Two strictly correlated electrons in a super-Gaussian cloud with a power-law core

In continuous three-dimensional space, two electrons have a density ρ that is the sum of a part ∝ (1 + r²/4)⁻⁴, holding 1, and a part ∝ exp(−r³/27), holding 1. Pairs at distance d repel with w = exp(−d/5)/d. V is the least mean repulsion of any plan, a joint distribution of the two positions with density ρ.

Bounds on the repulsion are rounded outwards (lower ones down, upper ones up). Gaps come from the printed numbers.

The distance is at most r₁ + r₂, with equality on opposite sides of the centre. Its mean is therefore at most ∫rρ ≈ 1·1.698 + 1·2.679 = 4.377, and as w is falling and convex, V ≥ w(∫rρ) ≥ 0.0952. Convexity also makes it best to match small radii with large ones, since swapping partners brings two distances closer together whenever one pair has both larger radii. With N(r) the mean number within r, the optimal plan has N(r₁) = t and N(r₂) = 2 − t, for t uniform in (0, 1). The two radii meet at r = 2.05.

To bound its energy, cut t into K equal slices. Since w is convex, a pair's mean repulsion in a slice is at least w at its mean distance (Jensen), and at most the chord of w there, drawn across all distances that the positions' ranges allow (w at the least, if they are unbounded). For K = 5, with the chords from unrounded radii:
t | inner radius | outer radius | mean distance | repulsion ≥ | ≤
0 to 0.2 | 0 to 0.853 | 3.69 to ∞ | 0.6133 + 4.365 | 0.0742 | 0.1293
0.2 to 0.4 | 0.853 to 1.17 | 3.14 to 3.69 | 1.017 + 3.396 | 0.0937 | 0.0959
0.4 to 0.6 | 1.17 to 1.46 | 2.73 to 3.14 | 1.3155 + 2.9248 | 0.1009 | 0.1026
0.6 to 0.8 | 1.46 to 1.75 | 2.37 to 2.73 | 1.602 + 2.545 | 0.1052 | 0.1066
0.8 to 1 | 1.75 to 2.05 | 2.05 to 2.37 | 1.896 + 2.208 | 0.1072 | 0.1086

Averaging over the slices, with the last upper bound standing for V in gap/V:
K | V ≥ | V ≤ | gap/V | time
1 | 0.0952 | 0.3241 | 237% | <0.01 s
2 | 0.0958 | 0.1526 | 59% | <0.01 s
5 | 0.09624 | 0.10860 | 13% | 0.01 s
20 | 0.09654 | 0.09828 | 1.8% | 0.04 s
100 | 0.096667 | 0.096932 | 0.27% | 0.2 s
500 | 0.096706 | 0.096737 | 0.032% | 0.8 s

The dual certificate is the Kantorovich potential u, with u′(r) = w′(r + f), where f is the partner's radius, and u(∞) = 0. Then u(r₁) + u(r₂) − w(d) is greatest on the plan, where it equals 0.2523, so V = ∫ρu − 0.2523. Uncertified values:
r | N(r) | f | w(r + f) | u(r) | u(f)
0.28 | 0.010 | 5.62 | 0.0521 | 0.2502 | 0.0543
0.5 | 0.051 | 4.553 | 0.0720 | 0.2448 | 0.0796
0.76 | 0.151 | 3.886 | 0.0850 | 0.2364 | 0.1009
1 | 0.287 | 3.421 | 0.0934 | 0.2274 | 0.1184
1.2 | 0.420 | 3.093 | 0.0987 | 0.2191 | 0.1319
1.5 | 0.629 | 2.671 | 0.1041 | 0.2058 | 0.1506
1.7 | 0.768 | 2.425 | 0.1062 | 0.1965 | 0.1620
1.9 | 0.903 | 2.202 | 0.1073 | 0.1870 | 0.1726
2.1 | 1.033 | 1.998 | 0.1075 | 0.1775 | 0.1824
2.5 | 1.275 | 1.637 | 0.1057 | 0.1585 | 0.1994
3.1 | 1.584 | 1.195 | 0.0986 | 0.1316 | 0.2193
3.9 | 1.852 | 0.754 | 0.0847 | 0.1004 | 0.2366